Bosons with three-body repulsion on the body-centred cubic lattice at fixed chemical potential: moment bootstrap

Each site of the infinite body-centred cubic lattice holds any number of bosons, n = b†b. A site has 8 neighbours.
H = −Σ_⟨ij⟩ (b_i†b_j + h.c.) + 20 Σ n_i(n_i − 1) + (10/3) Σ n_i(n_i − 1)(n_i − 2) − 7 Σ n_i.
Bound e, the lowest energy per site over all particle numbers.

Bounds and proved ranges are rounded outwards (lower ends down, upper ends up). Gaps come from the rounded bounds.

For a first lower bound, dropping (b_i − b_j)†(b_i − b_j) ≥ 0 from every bond leaves 20n(n − 1) + (10/3)n(n − 1)(n − 2) − 15n on each site. For n = 0, 1, 2, … this convex function starts 0, −15, 10, 95, so e ≥ −15.

Trial states give the upper bounds −7.60 from a mean-field product with ⟨n⟩ = 0.86 and |⟨b⟩| = 0.57; −7.64 from a product of clusters of 4 sites.

The bootstrap works with the moments of a large periodic lattice's ground state, which stays a ground state when averaged over the space group, complex conjugation and the global phase. Let 1 be a neighbour of site 0, and average over the choices. Then
e = −7⟨n⟩ + 20⟨b†²b²⟩ + (10/3)⟨b†³b³⟩ − 8⟨b₀†b₁⟩.
Minimizing this under constraints that the ground state obeys gives a lower bound. For any operators O, the matrix ⟨O†O′⟩ is positive (positivity), and ⟨[H, O]⟩ = 0 (stationarity). As no O can lower the energy, the matrix G(O, O′) = ½⟨O†[H, O′] + O′†[H, O]⟩ is positive too (stability). For example,
G(b, b) = 7⟨n⟩ − 40⟨b†²b²⟩ − 10⟨b†³b³⟩ + 8⟨b₀†b₁⟩
G(b†, b†) = −7 + 73⟨n⟩ + 70⟨b†²b²⟩ + 10⟨b†³b³⟩ − 8⟨b₀†b₁⟩
G(n, n) = 8⟨b₀†b₁⟩
G(b², b²) = −26⟨b†²b²⟩ − 100⟨b†³b³⟩ − 20⟨b†⁴b⁴⟩ + 16⟨b₀†²b₀b₁⟩
G(b†b², b†b²) = −33⟨b†²b²⟩ − 153⟨b†³b³⟩ − 90⟨b†⁴b⁴⟩ − 10⟨b†⁵b⁵⟩ + 16⟨b₀†²b₀b₁⟩ + 8⟨b₀†³b₀²b₁⟩
G(b†², b†²) = 52 + 704⟨n⟩ + 866⟨b†²b²⟩ + 260⟨b†³b³⟩ + 20⟨b†⁴b⁴⟩ − 32⟨b₀†b₁⟩ − 16⟨b₀†²b₀b₁⟩
G(b, b†b²) = −33⟨b†²b²⟩ − 60⟨b†³b³⟩ − 10⟨b†⁴b⁴⟩ + 8⟨b₀†²b₀b₁⟩

The first rung is positivity for the operators 1, b₀², b₀³, and b, b† and n on site 0 and its 8 neighbours. Later rungs add stationarity and stability, which grow with the moments in use, and these groups of operators with their adjoints (not counting any that the first rung has):
hops (16 operators): b_i†b_j, n_j on bonds at site 0
cubics (82 operators): b_i, n_i b_i, n_i b_j, b_i†b_j² on the hops' bonds
pairs (33 operators): b_i², b_i b_j there
quartics (49 operators): b_i†²b_i², b_i†²b_i b_j, n_i n_j there
integers: ⟨O†(n₀ − m)(n₀ − m − 1)O′⟩ is positive, for m = 0…3 and O of degree 2 or less
Each dual certificate is checked in interval arithmetic. Its residual is controlled by a priori bounds ⟨b†ᵏbᵏ⟩ ≤ 1.4, 0.52, 0.20, 0.099, … for k = 1, 2, …, which follow from G(bᵏ, bᵏ) ≥ 0.

Each row keeps the earlier constraints. Where there was a choice, the first column shows the gap that each candidate would leave, and the best was taken. Gaps to −7.64 are relative to the size of the best trial state's hopping energy, which is 2.65.
gap if added | added | moments | largest matrix | e ≥ | gap | seconds (other candidates excluded)
– | first rung | 11 | 10 | −15.01 | 278% | 0.03
– | stationarity and stability | 22 | 10 | −15.01 | 278% | 0.03
hops 114%, cubics 68%, pairs 278%, quartics 267%, integers 278% | cubics | 81 | 50 | −9.43 | 68% | 0.1
hops 42%, pairs 55%, quartics 35%, integers 34% | integers | 87 | 50 | −8.54 | 34% | 0.2
hops 29%, pairs 32%, quartics 31% | hops | 147 | 50 | −8.42 | 29% | 0.8
pairs 28%, quartics 26% | quartics | 251 | 75 | −8.32 | 26% | 0.8
– | pairs | 297 | 75 | −8.28 | 24% | 1
The last rung has 11 stationarity equations. Its gap is 31% without stability, 30% without cubics, 29% without hops, 28% without quartics, 26% without pairs, 25% without integers and 25% without stationarity.

Some optimal moments of the first and last rungs follow. They are uncertified, and quantities at an optimum use their unrounded values. Extremizing a moment on the last rung, with the energy held below the best trial state's, proves a range for it. A dash marks a first-rung moment that isn't in e.
moment | first rung | last rung | proved range
⟨n⟩ | 1.00 | 0.91 | 0.69 to 1.03
⟨b†²b²⟩ | 0.00 | 0.07 | 0.01 to 0.17
⟨b₀†b₁⟩ | 1.00 | 0.41 | 0.14 to 0.53
⟨n₀n₁⟩ | – | 0.80 | 0.44 to 1.04
⟨b†³b³⟩ | 0.0000 | 0.0035 | −0.0001 to 0.0095
The bounds leave open whether the density is exactly 1. In all, −8.28 ≤ e ≤ −7.64. Fitted to the last rung's moments, the operator A ≈ b₀ + 3.62n₀b₀ − 0.32 Σ_j b_j + 0.13n₀ Σ_j b_j − 0.21 Σ_j n_j b_j has ⟨A†A⟩ = 0.0050 before rounding, against 0.91 for its first term alone, so its square is a nearly tight constraint.

With stationarity, stability, cubics, integers and hops added, at other chemical potentials:
coefficient of Σ n | e ≥ | trial state's e | ⟨n⟩
3 | −1.35 | −1.02 | 0.24 to 0.65
−17 | −18.16 | −17.38 | 0.89 to 1.19
−27 | −29.32 | −27.86 | 0.98 to 1.48